Effective mass along ∇y from the ground state's density, in an orthorhombic lattice with space group Pban

In the infinite continuum, H = −∇² + (∇²√ρ)/√ρ has ground state √ρ, where

ρ = 1 + 0.15 C₁ + 0.6 C₂ + 0.6 C₃
C₁ = cos z
C₂ = sin x sin y
C₃ = sin 2x cos y sin z

The coordinates are the phases of the reciprocal basis vectors, in which ∇² = ∂x² + 1.5∂y² + 0.5∂z². For small k along ∇y the lowest band is φ|k|². Bound φ = m/m*, which is also a mean-field condensate's superfluid fraction at this density.

Bounds are rounded outwards (lower ones down, upper ones up). Percentages come from the printed numbers.

For periodic u, the state √ρ exp(iκ(y + u)) has energy κ²J, where J = ⟨ρ|∇(y + u)|²⟩ is a mean over the cell. The best u is exact to order κ², so φ = min J/1.5. Subdividing the cell proves 0.22 ≤ ρ ≤ 1.78, so φ ≥ 0.22. By Cauchy–Schwarz, any conserved current also gives a lower bound. A uniform one gives φ ≥ 1/⟨1/ρ⟩ ≥ 0.81, and straight streamlines (Leggett) the mean of each line's harmonic mean, φ ≥ 0.84. At fixed y, ρ averages to 1, so no u(y) improves on φ ≤ 1.

Any u has a residual r = ∇·ρ∇(y + u), and correcting it would lower J by exactly ⟨r (−∇·ρ∇)⁻¹ r⟩. Replacing ρ there by its extremes puts the minimum between J − R/0.22 and J − R/1.78, where R = ⟨r (−∇²)⁻¹ r⟩. These 13 waves are needed, with −∇²f = tf:

wave | t | mean square
f₁ = sin x cos y | 2.5 | 1/4
f₂ = sin 2x sin y sin z | 6 | 1/8
f₃ = cos x sin z | 1.5 | 1/4
f₄ = sin x cos y cos z | 3 | 1/8
f₅ = sin 2y | 6 | 1/2
f₆ = sin 2x sin y sin 2z | 7.5 | 1/8
f₇ = cos x cos 2y sin z | 7.5 | 1/8
f₈ = sin 2y cos 2z | 8 | 1/4
f₉ = cos 3x sin z | 9.5 | 1/4
f₁₀ = cos 2x sin 2y | 10 | 1/4
f₁₁ = cos 3x cos 2y sin z | 15.5 | 1/8
f₁₂ = cos 4x sin 2y | 22 | 1/4
f₁₃ = cos 4x sin 2y cos 2z | 24 | 1/8

∇y·∇C₁ = 0, ∇y·∇C₂ = 1.5 f₁ and ∇y·∇C₃ = −1.5 f₂. So u = 0 has r = 0.9 f₁ − 0.9 f₂ and R = 0.9²×(1/4)/2.5 + 0.9²×(1/8)/6 ≈ 0.09788, giving 0.703 ≤ φ ≤ 0.964, which gains nothing from below. Next vary u in f₁ and f₂.

−∇·(C₁∇f₁) = (5/2) f₄
−∇·(C₂∇f₁) = (3/4) f₅ − (5/4) f₁₀
−∇·(C₃∇f₁) = −(1/4) f₃ + (1/2) f₇ − (3/4) f₉ − (3/2) f₁₁
−∇·(C₁∇f₂) = (13/4) f₆
−∇·(C₂∇f₂) = (5/8) f₃ − (11/8) f₇ − (13/8) f₉ + (19/8) f₁₁
−∇·(C₃∇f₂) = (3/8) f₅ − (1/2) f₈ − (11/8) f₁₂ + (3/2) f₁₃

With coefficients c₁ and c₂, J = 1.5 − 0.45 c₁ + 0.225 c₂ + 0.625 c₁² + 0.75 c₂². Near its minimum, u = 0.36 f₁ − 0.15 f₂ has J ≈ 1.4021 and
r = 0.11025 f₃ − 0.135 f₄ − 0.12825 f₅ + 0.073125 f₆ − 0.23175 f₇ − 0.045 f₈ + 0.01575 f₉ + 0.27 f₁₀ + 0.53775 f₁₁ − 0.12375 f₁₂ + 0.135 f₁₃.
Then R ≈ 0.00963 (its largest parts being 24% from f₁₁, 21% from f₃ and 19% from f₁₀), so 0.905 ≤ φ ≤ 0.932. The best u has the symmetry of ∇y·∇ρ, and all such waves up to a cutoff give:

symmetrized waves in u | J/1.5 ≤ | φ ≥ | φ ≤ | width/(1 − φ) | time
8 with t ≤ 6 | 0.932 | 0.913 | 0.930 | 23% | 1 ms
18 with t ≤ 10 | 0.9297 | 0.9186 | 0.9283 | 13% | 1 ms
41 with t ≤ 17 | 0.9275 | 0.9239 | 0.9271 | 4.3% | 2 ms
94 with t ≤ 28.5 | 0.92679 | 0.92564 | 0.92665 | 1.4% | 2 ms
208 with t ≤ 49.5 | 0.92647 | 0.92631 | 0.92645 | 0.19% | 5 ms
431 with t ≤ 80.5 | 0.926427 | 0.926407 | 0.926425 | 0.024% | 12 ms

So 1.079418 ≤ m*/m ≤ 1.079440. Second order in ρ − 1 gives 1 − 0.09788/1.5, which is provably too high, by about 11% of 1 − φ. Along ∇x, φ lies in [0.9271, 0.9272], so that direction is lighter. Along ∇z, φ lies in [0.9842, 0.9843], so that direction is lighter.

Changing the modulation gives:

ρ | second order | certified φ
1 + 0.075 C₁ + 0.3 C₂ + 0.3 C₃ | 0.9837 | [0.9832, 0.9833]
1 + 0.6 C₂ + 0.6 C₃ | 0.9348 | [0.9274, 0.9275]
1 + 0.15 C₁ + 0.6 C₃ | 0.9888 | [0.9883, 0.9884]
1 + 0.15 C₁ + 0.6 C₂ | 0.9460 | [0.9421, 0.9422]